Ground-state phase diagram of the Ising model on the compressed body-centred tetragonal lattice

The infinite compressed body-centred tetragonal lattice consists of the integer points (x, y, z) with all three coordinates even or all odd, with metric R² = 2x² + 2y² + z². Each site has a spin σ = ±1, and H = Σ J σᵢσⱼ − Σ h σᵢ, counting each pair once, with couplings labelled by symmetry class.

class | R² | example | pairs per site
1 | 4 | (0,0,0) to (0,0,2) | 1
2 | 5 | (0,0,0) to (1,1,1) | 4
6 | 16 | (0,0,0) to (2,2,0), Δz = 0 | 2

Bound the ground-state energy per site, E₀, for all real J₁, J₂, J₆ and h.

With spatial averages M = ⟨σ⟩ and C = ⟨σᵢσⱼ⟩, the energy per site is E = −hM + J₁C₁ + 4J₂C₂ + 2J₆C₆. An inequality that holds in every state of a small cluster can be averaged over all the cluster's symmetry images. That makes it a linear constraint on these moments in any configuration, periodic or not. Below, a, b, c, … are the values on a cluster's sites, in order, and brackets give the classes of their pairs. A star marks the image under reversal of all spins.

On the pair a (0,0,0), b (2,2,0) [in class 6], L₁ = ⟨(1−a)(1−b)⟩ = 1 − 2M + C₆ ≥ 0.
On (0,0,0), (1,1,1) [in class 2], L₂ = ⟨(1−a)(1−b)⟩ = 1 − 2M + C₂ ≥ 0.
On (0,0,0), (0,0,2) [in class 1], L₃ = ⟨(1−a)(1−b)⟩ = 1 − 2M + C₁ ≥ 0.
On the triangle a (0,0,0), b (2,2,0), c (1,1,1) [ac, bc in class 2; ab in 6], ⟨(a+b−c)²⟩ = 3 − 4C₂ + 2C₆ ≥ 1, as the sum is odd, so L₄ = 1 − 2C₂ + C₆ ≥ 0.
On the sites of L₄, (a+b+c)² ≥ 1 gives L₅ = 1 + 2C₂ + C₆ ≥ 0.
On (0,0,0), (1,1,1), (0,0,2) [ac in 1; ab, bc in 2], (a−b+c)² ≥ 1 gives L₆ = 1 + C₁ − 2C₂ ≥ 0.
On the sites of L₆, (a+b+c)² ≥ 1 gives L₇ = 1 + C₁ + 2C₂ ≥ 0.
On the rhombus a (0,0,0), b (−1,−1,1), c (1,1,1), d (0,0,2) [ad in 1; ab, ac, bd, cd in 2; bc in 6], ⟨(a+b+c+d−1)²⟩ = 5 − 8M + 2C₁ + 8C₂ + 2C₆ ≥ 1, so L₈ = 2 − 4M + C₁ + 4C₂ + C₆ ≥ 0.

These and their starred images, with the obvious 1 − C₁ ≥ 0 and 1 − C₆ ≥ 0, enclose a polytope with 12 vertices, listed here up to reversal. As E is linear, its least value at a vertex bounds E₀ from below.

vertex | k with Lₖ = 0 | M | C₁ | C₂ | C₆ | E
I | 1, 2, 3, 4, 6 | 1 | 1 | 1 | 1 | J₁ + 4J₂ + 2J₆ − h
II | 2, 2*, 5, 7, 8, 8* | 0 | 1 | −1 | 1 | J₁ − 4J₂ + 2J₆
III | 1, 1*, 3, 3*, 4, 5, 6, 7, 8, 8* | 0 | −1 | 0 | −1 | −J₁ − 2J₆
IV | 1, 2, 5, 8 | 1/3 | 1 | −1/3 | −1/3 | (3J₁ − 4J₂ − 2J₆ − h)/3
V | 2, 3, 7, 8 | 1/3 | −1/3 | −1/3 | 1 | (6J₆ − J₁ − 4J₂ − h)/3
VI | 1, 2, 3, 8 | 1/2 | 0 | 0 | 0 | −h/2
VII | 1, 1*, 4, 5 | 0 | 1 | 0 | −1 | J₁ − 2J₆
VIII | 3, 3*, 6, 7 | 0 | −1 | 0 | 1 | 2J₆ − J₁

Periodic structures realize these:
I: σ = +1 everywhere.
II: σ = −1 only where x ≡ 0 mod 2 (2-site cell).
III: σ = −1 only where x − z ≡ 0 mod 4 (2-site cell).
IV: σ = −1 only where y ≡ 0 mod 3 (3-site cell).
V: σ = −1 only where z ≡ 0 mod 3 (3-site cell).
VI: σ = −1 only at (0,0,0), with periods (0,2,0), (2,0,2), (2,0,−2) (4-site cell).
VII: σ = −1 only where y ≡ 0, 1 mod 4 (4-site cell).
VIII: σ = −1 only where z ≡ 0, 1 mod 4 (4-site cell).

As all 12 are realized, the bound is always exact. A realized vertex is a ground state wherever no adjacent vertex (in brackets) is lower, for example:
VI: 2J₁ + 8J₂ + 4J₆ ≥ h (I), h ≥ 2J₁ + 4J₆ (III), 6J₁ + h ≥ 8J₂ + 4J₆ (IV), 12J₆ + h ≥ 2J₁ + 8J₂ (V).
VII: 4J₂ + 4J₆ ≥ h (I), 4J₂ + 4J₆ + h ≥ 0 (I*), J₁ ≤ 0 (III), 4J₆ ≥ 4J₂ + h (IV), 4J₆ + h ≥ 4J₂ (IV*).
VIII: 2J₁ + 4J₂ ≥ h (I), 2J₁ + 4J₂ + h ≥ 0 (I*), J₆ ≤ 0 (III), 2J₁ ≥ 4J₂ + h (V), 2J₁ + h ≥ 4J₂ (V*).

The last table starts from the box in which each moment has its own range, and admits the Lₖ by cluster size. It counts the region's vertices and those that a structure realizes. The searches whose results were kept took 0.03 s, with candidate clusters and inequalities already listed.

inequalities | vertices | realized | relative volume
none | 16 | 2 | 8.00
up to 2 sites | 9 | 3 | 2.00
up to 3 sites | 12 | 10 | 1.04
up to 4 sites | 12 | 12 | 1.00